The second P° level of four bosons on a centre of charge 8, from its neighbours in Z

Four identical spinless bosons of unit mass and charge −1 move around a fixed charge Z = 8. In the continuum and in atomic units, H = Σᵢ(pᵢ²/2 − 8/rᵢ) + Σᵢ<ⱼ 1/rᵢⱼ. The sector P° has L = 1 and odd parity, with multiplets at E₁ ≤ E₂ ≤ …. Separate calculations give lower bounds on Y = E₁ + E₂ for two other values of the attracting charge Z, and for each two orthonormal trial states whose sums have kinetic energy at most T, ⟨Σ1/rᵢ⟩ at least A and repulsion at most B:
Z | Y ≥ | T | A | B
6 | −88.7027 | 88.6956 | 33.3115 | 22.4780
10 | −272.8095 | 272.8043 | 58.7457 | 41.8487
For Z = 8 it's also known that −84.9368 ≤ E₁ ≤ −84.8160.
What do these prove about E₂ at Z = 8, with no new integrals?

Bounds are rounded outwards (lower ones down, upper ones up), with square roots rounded up and Y/Z² down. Gaps come from the printed bounds.

E₂ isn't a minimum over states, but by Ky Fan's principle Y is a minimum over orthonormal pairs (in one component of each multiplet), so each row gives an upper bound T − 8A + B. Shrinking all lengths by s makes that s²T − s(8A − B), whose least value is −(8A − B)²/(4T).
From Z = 6: 8A − B = 244.0140, so Y ≤ −155.3184 as it stands, and Y ≤ −167.8291 at s ≈ 1.3756.
From Z = 10: 8A − B = 428.1169, so Y ≤ −155.3126 as it stands, and Y ≤ −167.9629 at s ≈ 0.7847.

Without repulsion the sector begins with 1s³2p at −104; 1s³3p at −99.5556, so Y ≥ −(229/72)Z² ≥ −203.5556. Gaps below are measured from −167.9629, relative to the 35.5927 between these two.

1. In lengths 1/Z, H/Z² has a unit attracting charge and a positive repulsion of strength 1/Z. So Y/Z² can only rise as Z falls, and Y ≥ (4/5)² × (−272.8095) ≥ −174.5981, a gap of 19%.
2. A minimum of linear functions of Z is concave, and lies above its chords. As 8 = (1/2)·6 + (1/2)·10, Y ≥ (1/2)(−88.7027) + (1/2)(−272.8095) ≥ −180.7561, a gap of 36%. Even −(229/72)Z² alone would lose (229/72) × 2 × 2 = 12.7 to this chord, against the 12.8 lost here.
3. Likewise Y/Z² is concave in 1/Z. As 1/8 = (3/8)/6 + (5/8)/10, Y ≥ 64[(3/8)(−2.4639639) + (5/8)(−2.7280950)] ≥ −168.2590, a gap of 0.83%.
4. By the dilation above, √(−Y) is a maximum of the linear functions (ZA − B)/(2√T), so it's convex in Z. Then √(−Y) ≤ (1/2) × 9.418212 + (1/2) × 16.516946, and Y ≥ −168.1582, a gap of 0.55%.
5. Its slope never exceeds the limit √(229/72), so Z = 6 alone gives √(−Y) ≤ 9.418212 + 2 × 1.783412, and Y ≥ −168.6112, a gap of 1.8%.

Thus −168.1582 ≤ Y ≤ −167.9629, by step 4. Subtracting the opposite bounds on E₁ gives −83.3422 ≤ E₂ ≤ −83.0261, and E₂ − E₁ ≥ 1.4738. Uncertified, an interpolation of separate variational energies at Z = 4, 6, 10 and 18 gives Y ≈ −168.0324, and step 4 with those energies as inputs gives −168.1511. So of the gap of 0.1953, about 0.0695 is in the borrowed trial states, 0.1187 in the chord and 0.0071 in the given lower bounds.